Closed walks for free fermions on a tree of nine sites

Each site has one fermion mode, and the number of particles is free. Enclose the lowest eigenvalue E₀ of
  (a) H = (−c₁†c₂ − c₂†c₃ − c₂†c₄ + c₄†c₅ − c₄†c₆ − c₅†c₇ − c₆†c₈ − c₆†c₉ + h.c.) + c₁†c₁ − c₂†c₂ + c₃†c₃ + c₄†c₄ − c₅†c₅ − c₆†c₆ − c₇†c₇ + c₈†c₈ + c₉†c₉
  (b) H = (c₁†c₂ + c₂†c₃ + c₂†c₄ − c₄†c₅ + c₄†c₆ + c₅†c₇ + c₆†c₈ + c₆†c₉ + h.c.) + c₁†c₁ − c₂†c₂ + c₃†c₃ − c₄†c₄ + c₅†c₅ − c₆†c₆ − c₇†c₇ + c₈†c₈ + c₉†c₉
  (c) H = (−c₁†c₂ − c₂†c₃ − c₂†c₄ − c₄†c₅ − c₄†c₆ − c₅†c₇ − c₆†c₈ − c₆†c₉ + h.c.)

Bounds, including intermediate ones, are rounded outwards (lower ones down, upper ones up). Percentages come from the rounded numbers as printed.

(a) Let T be the one-particle matrix. Filling its negative levels gives E₀ = (tr T − S)/2, with S = tr |T|. S is bounded through the traces of powers of T, which are sums over closed walks. Here tr T = 1. Applied to each site's unit vector, T, T² and T³ give
  site 1 (and 3, 8, 9, in another order): (1, −1, 0, 0, 0, 0, 0, 0, 0), (2, 0, 1, 1, 0, 0, 0, 0, 0), (2, −4, 1, 1, 1, −1, 0, 0, 0)
  site 2 (and 6): (−1, −1, −1, −1, 0, 0, 0, 0, 0), (0, 4, 0, 0, −1, 1, 0, 0, 0), (−4, −4, −4, −6, 1, −1, 1, −1, −1)
  site 4: (0, −1, 0, 1, 1, −1, 0, 0, 0), (1, 0, 1, 4, 0, 0, −1, 1, 1), (1, −6, 1, 4, 5, −6, 1, 1, 1)
  site 5: (0, 0, 0, 1, −1, 0, −1, 0, 0), (0, −1, 0, 0, 3, −1, 2, 0, 0), (1, 1, 1, 5, −5, 1, −5, 1, 1)
  site 7: (0, 0, 0, 0, −1, 0, −1, 0, 0), (0, 0, 0, −1, 2, 0, 2, 0, 0), (0, 1, 0, 1, −5, 1, −4, 0, 0)
Their squared norms add up to tr T² = 4·2 + 2·4 + 4 + 3 + 2 = 25, tr T⁴ = 4·6 + 2·18 + 21 + 15 + 9 = 105 and tr T⁶ = 4·24 + 2·89 + 118 + 81 + 44 = 517. By Hölder's inequality, √((tr T²)³/tr T⁴) ≤ S ≤ √(n tr T²) for n sites. That is √(25³/105) ≤ S ≤ √(9·25), or 12.1987 ≤ S ≤ 15.

By the rows' sums of absolute values, every level has a size x between 0 and 4. Sum over the levels a polynomial that is nonnegative there, and whose only odd power is x:
  (2x − 3)²(4 − x)(x + 7) = −4x⁴ + 139x² − 363x + 252, so S ≤ (−4·105 + 139·25 + 252·9)/363 = 5323/363 ≤ 14.6640
  (2x² − 7x + 5)²(4x² + 28x + 59) = 16x⁶ − 272x⁴ + 2211x² − 3430x + 1475, so S ≤ (16·517 − 272·105 + 2211·25 + 1475·9)/3430 ≤ 14.0706
  x(x − 2)²(4 − x)(x² + 8x + 18) = −x⁶ + 26x⁴ − 232x² + 288x, so S ≥ (517 − 26·105 + 232·25)/288 = 3587/288 ≥ 12.4548
Finally, E₀ = (1 − S)/2.

Hence −6.5353 ≤ E₀ ≤ −5.7274, a gap of 13% of the upper bound's depth below the spectrum's mean (at 1/2). Numerically (uncertified) E₀ ≈ −6.3399, so the upper bound has 76% of the slack.

(b) Here tr T = 1. Applied to each site's unit vector, T, T² and T³ give
  site 1 (and 3, 8, 9): (1, 1, 0, 0, 0, 0, 0, 0, 0), (2, 0, 1, 1, 0, 0, 0, 0, 0), (2, 4, 1, −1, −1, 1, 0, 0, 0)
  site 2 (and 6): (1, −1, 1, 1, 0, 0, 0, 0, 0), (0, 4, 0, −2, −1, 1, 0, 0, 0), (4, −6, 4, 8, 1, −3, −1, 1, 1)
  site 4: (0, 1, 0, −1, −1, 1, 0, 0, 0), (1, −2, 1, 4, 0, −2, −1, 1, 1), (−1, 8, −1, −8, −5, 8, 1, −1, −1)
  site 5: (0, 0, 0, −1, 1, 0, 1, 0, 0), (0, −1, 0, 0, 3, −1, 0, 0, 0), (−1, 1, −1, −5, 3, 1, 3, −1, −1)
  site 7: (0, 0, 0, 0, 1, 0, −1, 0, 0), (0, 0, 0, −1, 0, 0, 2, 0, 0), (0, −1, 0, 1, 3, −1, −2, 0, 0)
So tr T² = 4·2 + 2·4 + 4 + 3 + 2 = 25, tr T⁴ = 4·6 + 2·22 + 29 + 11 + 5 = 113 and tr T⁶ = 4·24 + 2·145 + 222 + 49 + 16 = 673. By Hölder's inequality, √(25³/113) ≤ S ≤ √(9·25), or 11.7590 ≤ S ≤ 15.

Now x ≤ 4:
  (2x − 3)²(4 − x)(x + 7) = −4x⁴ + 139x² − 363x + 252, so S ≤ (−4·113 + 139·25 + 252·9)/363 = 481/33 ≤ 14.5758
  (x² − 4x + 4)²(x² + 8x + 20) = x⁶ − 20x⁴ + 240x² − 512x + 320, so S ≤ (673 − 20·113 + 240·25 + 320·9)/512 = 7293/512 ≤ 14.2442
  x(x − 2)²(4 − x)(x² + 8x + 18) = −x⁶ + 26x⁴ − 232x² + 288x, so S ≥ (673 − 26·113 + 232·25)/288 = 3535/288 ≥ 12.2743
Finally, E₀ = (1 − S)/2.

Hence −6.6221 ≤ E₀ ≤ −5.6371, a gap of 16% of the upper bound's depth below the spectrum's mean (at 1/2). Numerically E₀ ≈ −6.3795, so the upper bound has 75% of the slack.

(c) Here tr T = 0. Applied to each site's unit vector, T, T² and T³ give
  site 1 (and 3, 8, 9): (0, −1, 0, 0, 0, 0, 0, 0, 0), (1, 0, 1, 1, 0, 0, 0, 0, 0), (0, −3, 0, 0, −1, −1, 0, 0, 0)
  site 2 (and 6): (−1, 0, −1, −1, 0, 0, 0, 0, 0), (0, 3, 0, 0, 1, 1, 0, 0, 0), (−3, 0, −3, −5, 0, 0, −1, −1, −1)
  site 4: (0, −1, 0, 0, −1, −1, 0, 0, 0), (1, 0, 1, 3, 0, 0, 1, 1, 1), (0, −5, 0, 0, −4, −5, 0, 0, 0)
  site 5: (0, 0, 0, −1, 0, 0, −1, 0, 0), (0, 1, 0, 0, 2, 1, 0, 0, 0), (−1, 0, −1, −4, 0, 0, −2, −1, −1)
  site 7: (0, 0, 0, 0, −1, 0, 0, 0, 0), (0, 0, 0, 1, 0, 0, 1, 0, 0), (0, −1, 0, 0, −2, −1, 0, 0, 0)
So tr T² = 4 + 2·3 + 3 + 2 + 1 = 16, tr T⁴ = 4·3 + 2·11 + 14 + 6 + 2 = 56 and tr T⁶ = 4·11 + 2·46 + 66 + 24 + 6 = 232. By Hölder's inequality, √(16³/56) ≤ S ≤ √(9·16), or 8.5523 ≤ S ≤ 12.

Now x ≤ 3:
  (x − 1)²(3 − x)(x + 5) = −x⁴ + 18x² − 32x + 15, so S ≤ (−56 + 18·16 + 15·9)/32 = 367/32 ≤ 11.4688
  (x² − 3x + 2)²(x² + 6x + 11) = x⁶ − 12x⁴ + 75x² − 108x + 44, so S ≤ (232 − 12·56 + 75·16 + 44·9)/108 = 289/27 ≤ 10.7038
  x(x − 2)²(3 − x)(7x² + 49x + 100) = −7x⁶ + 131x⁴ − 1012x² + 1200x, so S ≥ (7·232 − 131·56 + 1012·16)/1200 = 131/15 ≥ 8.7333
Finally, E₀ = −S/2.

Hence −5.3519 ≤ E₀ ≤ −4.3666, a gap of 23% of the upper bound's depth below the spectrum's mean (at 0). Numerically E₀ ≈ −4.7156, so the lower bound has 65% of the slack.